Closed-form bounds for a C₂₄H₁₈ hydrocarbon with four hexagons in the Hubbard model

The molecule is C₂₄H₁₈, with the SMILES C=CC(=Cc1ccccc1)c1c2ccccc2cc2ccccc12. Its 24 carbons, numbered in that order, have one π orbital each, and the 27 bonds are 1–2–…–10, 11–12–…–24, 3–11, 5–10, 11–24, 12–17 and 19–24. The Hamiltonian is H = −t Σ hᵢⱼ + U Σ nᵢ↑nᵢ↓, where hᵢⱼ = Σσ (c†ᵢσ cⱼσ + h.c.) hops along a bond. Here t = 1 and U = 2, so energies are in units of t.

We bracket E₀, the lowest energy of this finite lattice model with 24 π electrons, from the bond graph and its spectrum. Working figures are rounded, while bounds come from interval arithmetic.

Bounds are rounded outwards (lower ones down, upper ones up), and working figures to the nearest. Gaps and percentages come from the printed bounds.

The graph is bipartite, with the 12 atoms 1, 3, 5, 7, 9, 12, 14, 16, 18, 20, 22 and 24 on one sublattice and 12 on the other, so by Lieb's theorem the ground state has spin 0. Its adjacency matrix A has no zero eigenvalues, and the eigenvalues are ±x, where y = x² solves y¹² − 27y¹¹ + 314y¹⁰ − … + 64 = 0. So x = 2.5024, 2.1641, 2, 1.8427, 1.4142, 1.3425, 1.1764, 1 (three times), 0.6247 and 0.2873. Dropping the repulsion gives E₀ ≥ −2Σx ≥ −32.709.

At half filling the repulsion equals Σ(nᵢ − 1)². Shared equally among each atom's bonds, it leaves 27 dimers, whose lowest states are singlets at w/2 − √(w²/4 + 4), with w the mean of 2/degree over the two ends.

degrees | bonds | w | energy ≥
1 and 2 | 1 | 3/2 | −1.3861
2 and 2 | 10 | 1 | −1.5616
2 and 3 | 11 | 5/6 | −1.6263
3 and 3 | 5 | 2/3 | −1.6943

These add up to −43.3629, worse than dropping the repulsion. Give each atom all of its repulsion and half of each hop. Its d neighbours act as one orbital with hopping √d/2, so that star's lowest energy is 0.5 − √(0.25 + d). With one of degree 1, 16 of degree 2 and seven of degree 3, E₀ ≥ −0.6181 − 16×1.0000 − 7×1.3028 = −25.7377.

Langer and Mattis's bound splits H − 12 by spin, into two copies of Tσ + 0.5Σsᵢ(nᵢσ − ½), where Tσ is one spin's hopping and sᵢ = 2nᵢ,−σ − 1 = ±1 is conserved. With s the diagonal matrix of those signs, each is at least −½tr√(A² + 0.25 − 0.5(As + sA)). Changing sign on one sublattice reverses only the last term, so by concavity it can be dropped:
E₀ ≥ 12 − tr√(A² + 0.25) ≈ 12 − 2(2.5519 + 2.2211 + 2.0616 + 1.9093 + 1.5000 + 1.4326 + 1.2782 + 3×1.1180 + 0.8002 + 0.5767) = −23.3712, and the certified bound is E₀ ≥ −23.372.

For upper bounds, let the two spins fill the negative levels of −A with opposite staggered potentials ±Δ. At Δ = 0.1, with ω = √(x² + Δ²), each eigenvalue ±x contributes −x²/ω to the hopping energy and Δ/ω to the total staggered moment.

x | eigenvalues | ω | x²/ω | Δ/ω
2.5024 | 2 | 2.5044 | 2.5004 | 0.0399
2.1641 | 2 | 2.1664 | 2.1618 | 0.0462
2.0000 | 2 | 2.0025 | 1.9975 | 0.0499
1.8427 | 2 | 1.8454 | 1.8400 | 0.0542
1.4142 | 2 | 1.4177 | 1.4107 | 0.0705
1.3425 | 2 | 1.3462 | 1.3388 | 0.0743
1.1764 | 2 | 1.1806 | 1.1722 | 0.0847
1.0000 | 6 | 1.0050 | 0.9950 | 0.0995
0.6247 | 2 | 0.6327 | 0.6168 | 0.1581
0.2873 | 2 | 0.3042 | 0.2713 | 0.3287

The hopping energy is −32.5890, and the moment per atom is m = 0.10042. Each atom's double occupancy is (1 − mᵢ²)/4, and uneven moments only lower the total, so this spin-density wave's repulsion is at most 12(1 − m²) ≈ 11.8790, and E₀ ≤ −20.710. A self-consistent unrestricted determinant reaches −20.739, with |n↑ − n↓| = 0.42 (1), 0.40 (4), 0.31 (18), 0.28 (2), 0.23 (3), 0.22 (11), 0.18 (16, 20), 0.17 (6, 10), 0.16 (13, 23), 0.15 (8, 14, 22), 0.14 (15, 21), 0.12 (12, 24) and 0.11 (5, 7, 9, 17, 19) on the atoms in brackets.

The free determinant Φ can also be mixed with Σ(nᵢ↑ − ½)(nᵢ↓ − ½)Φ. Φ's bond orders pᵢⱼ = (sign A)ᵢⱼ are 0.896 (1–2), 0.429 (2–3), 0.712 (3–4), 0.438 (3–11), 0.464 (4–5), 0.589 (5–6), 0.685 (6–7), 0.653 (7–8), 0.542 (11–12), 0.558 (12–13), 0.495 (12–17), 0.725 (13–14), 0.593 (14–15), 0.733 (15–16), 0.538 (16–17) and 0.597 (17–18) up to symmetry. Before rounding, they have Σp⁴ = 4.4677 over all pairs and Σp³ = 6.5645 over bonds. By Wick's theorem the new state has norm² v = (24 + 2×4.4677)/16 = 2.0585, and lies (32.7086 + 2×6.5645)/(4v) = 5.5669 above Φ. This two-state mixture has about −20.7086 + 2.78345 − √(2.78345² + 4v), and gives E₀ ≤ −21.922.

With the two-state mixture, −23.372 ≤ E₀ ≤ −21.922, a gap of 6.6% of that state's binding energy from separate atoms. Redoing the closed-form constructions at other U, with Δ retuned (to 0, the free determinant, for U ≤ 1), gives:

U | E₀ ≥ | ≤ spin-density wave | ≤ two-state mixture | gap to the best of these
0.5 | −29.898 | −29.708 | −29.799 | 0.33%
1 | −27.438 | −26.708 | −27.056 | 1.4%
4 | −17.648 | −12.436 | −12.303 | 42%
8 | −11.402 | −6.599 | 6.265 | 73%
16 | −6.404 | −3.355 | 42.951 | 91%